Testing a trial state with one node for a quartic single well

(a) A particle on the line has H = −d²/dx² + V with V = x⁴ − 2x³ (ħ²/2m = 1). E₀ < E₁ < … are its levels. The state ψ = (x − 5/4)φ with φ = e^(−(x − 1)²) has as many nodes as the eigenfunction of E₁, and mean energy C. Prove or refute the claim E₁ ≤ C.
(b) As in (a), with V = 2x⁴ − 2x³, ψ = (x − 1/2)φ and φ = e^(−(x − 1/2)²).

Bounds are rounded outwards (lower ones down, upper ones up), and C is rounded towards E₁. Gaps and percentages come from the rounded numbers as printed.

(a) The variational principle covers the trial state only if it is orthogonal to the exact lowest state. Here ψ′/φ = −2x² + 9x/2 − 3/2. Averaging over the normalized φ², x is Gaussian with mean 1 and variance 1/4, so ⟨x⟩ = 1, ⟨x²⟩ = 5/4, ⟨x³⟩ = 7/4, ⟨x⁴⟩ = 43/16, ⟨x⁵⟩ = 71/16 and ⟨x⁶⟩ = 499/64. Then
  norm = ⟨x² − 5x/2 + 25/16⟩ = 5/4 − 5/2 + 25/16 = 5/16
  kinetic = ⟨4x⁴ − 18x³ + 105x²/4 − 27x/2 + 9/4⟩ = 43/4 − 63/2 + 525/16 − 27/2 + 9/4 = 13/16
  potential = ⟨x⁶ − 9x⁵/2 + 105x⁴/16 − 25x³/8⟩ = 499/64 − 639/32 + 4515/256 − 175/32 = −1/256
so C = (13/16 − 1/256)/(5/16) = 207/80 > 2.58.

The harmonic potential V₀ = x² − 2x has levels eₙ = (2n + 1) − 1. Since
  V − V₀ + 1 = x⁴ − 2x³ − x² + 2x + 1 = (x² − x − 1)² ≥ 0
min–max gives E₁ ≥ 2 − 1 = 1.

A second Ritz value is always an upper bound. Take φ = e^(−2(x − 2/3)²/3) and the orthogonal χ = (x − 2/3)φ. Matrix elements are taken as (g, Hh) = ∫(g′h′ + Vgh). Averaging over the normalized φ², x is Gaussian with mean 2/3 and variance 3/8, so ⟨x⟩ = 2/3, ⟨x²⟩ = 59/72, ⟨x³⟩ = 113/108, ⟨x⁴⟩ = 8395/5184, ⟨x⁵⟩ = 20599/7776 and ⟨x⁶⟩ = 1792493/373248. Then
  (φ, Hφ) = ⟨x⁴ − 2x³ + 16x²/9 − 64x/27 + 64/81⟩ = 8395/5184 − 113/54 + 118/81 − 128/81 + 64/81 = 1003/5184
  (φ, Hχ) = ⟨x⁵ − 8x⁴/3 + 28x³/9 − 32x²/9 + 28x/27 + 88/243⟩ = 20599/7776 − 8395/1944 + 791/243 − 236/81 + 56/81 + 88/243 = −79/288
  (χ, Hχ) = ⟨x⁶ − 10x⁵/3 + 44x⁴/9 − 152x³/27 + 56x²/27 + 352x/243 + 121/729⟩ = 1792493/373248 − 102995/11664 + 92345/11664 − 4294/729 + 413/243 + 704/729 + 121/729 = 11479/13824
  ‖χ‖² = ⟨x² − 4x/3 + 4/9⟩ = 59/72 − 8/9 + 4/9 = 3/8
The Ritz values solve (E − 1003/5184)(E − 11479/5184) = 6241/31104, so E₀ ≤ 6241/5184 − √((97/96)² + 6241/31104) < 0.10 and E₁ ≤ 6241/5184 + √((97/96)² + 6241/31104) < 2.31. That is less than C, so the claim is true here.

So 1.00 ≤ E₁ ≤ 2.31, a gap of 60% of the spacing E₁ − E₀ (2.20). Numerically (uncertified) E₁ ≈ 2.173. On the same scale the lower bound misses it by 53%, and the upper by 6.2%.

(b) Here ψ′/φ = −2x² + 2x + 1/2. Averaging over the normalized φ², x is Gaussian with mean 1/2 and variance 1/4, so ⟨x⟩ = 1/2, ⟨x²⟩ = 1/2, ⟨x³⟩ = 1/2, ⟨x⁴⟩ = 5/8, ⟨x⁵⟩ = 13/16 and ⟨x⁶⟩ = 19/16. Then
  norm = ⟨x² − x + 1/4⟩ = 1/2 − 1/2 + 1/4 = 1/4
  kinetic = ⟨4x⁴ − 8x³ + 2x² + 2x + 1/4⟩ = 5/2 − 4 + 1 + 1 + 1/4 = 3/4
  potential = ⟨2x⁶ − 4x⁵ + 5x⁴/2 − x³/2⟩ = 19/8 − 13/4 + 25/16 − 1/4 = 7/16
so C = (3/4 + 7/16)/(1/4) = 19/4 = 4.75.

The harmonic potential V₀ = 9x²/4 − 27x/20 has levels eₙ = (3/2)(2n + 1) − 81/400. Since
  V − V₀ + 1 = 2x⁴ − 2x³ − 9x²/4 + 27x/20 + 1 = 2(x² − x/2 − 7/10)² + (1/20)(x − 1/2)² + 3/400 ≥ 0
min–max gives E₁ ≥ 1719/400 − 1 = 1319/400.

Take φ = e^(−(x − 1/4)²) and the orthogonal χ = (x − 1/4)φ. Averaging over the normalized φ², x is Gaussian with mean 1/4 and variance 1/4, so ⟨x⟩ = 1/4, ⟨x²⟩ = 5/16, ⟨x³⟩ = 13/64, ⟨x⁴⟩ = 73/256, ⟨x⁵⟩ = 281/1024 and ⟨x⁶⟩ = 1741/4096. Then
  (φ, Hφ) = ⟨2x⁴ − 2x³ + 4x² − 2x + 1/4⟩ = 73/128 − 13/32 + 5/4 − 1/2 + 1/4 = 149/128
  (φ, Hχ) = ⟨2x⁵ − 5x⁴/2 + 9x³/2 − 3x² − 5x/4 + 7/16⟩ = 281/512 − 365/512 + 117/128 − 15/16 − 5/16 + 7/16 = −1/16
  (χ, Hχ) = ⟨2x⁶ − 3x⁵ + 41x⁴/8 − 33x³/8 − 5x²/2 + 7x/4 + 49/64⟩ = 1741/2048 − 843/1024 + 2993/2048 − 429/512 − 25/32 + 7/16 + 49/64 = 549/512
  ‖χ‖² = ⟨x² − x/2 + 1/16⟩ = 5/16 − 1/8 + 1/16 = 1/4
The Ritz values solve (E − 149/128)(E − 549/128) = 1/64, so E₀ ≤ 349/128 − √((25/16)² + 1/64) < 1.16 and E₁ ≤ 349/128 + √((25/16)² + 1/64) < 4.30. That is less than C, so the claim is true here.

So 3.29 ≤ E₁ ≤ 4.30, a gap of 32% of the spacing E₁ − E₀ (3.13). Numerically (uncertified) E₁ ≈ 4.210. On the same scale the lower bound misses it by 29%, and the upper by 2.9%.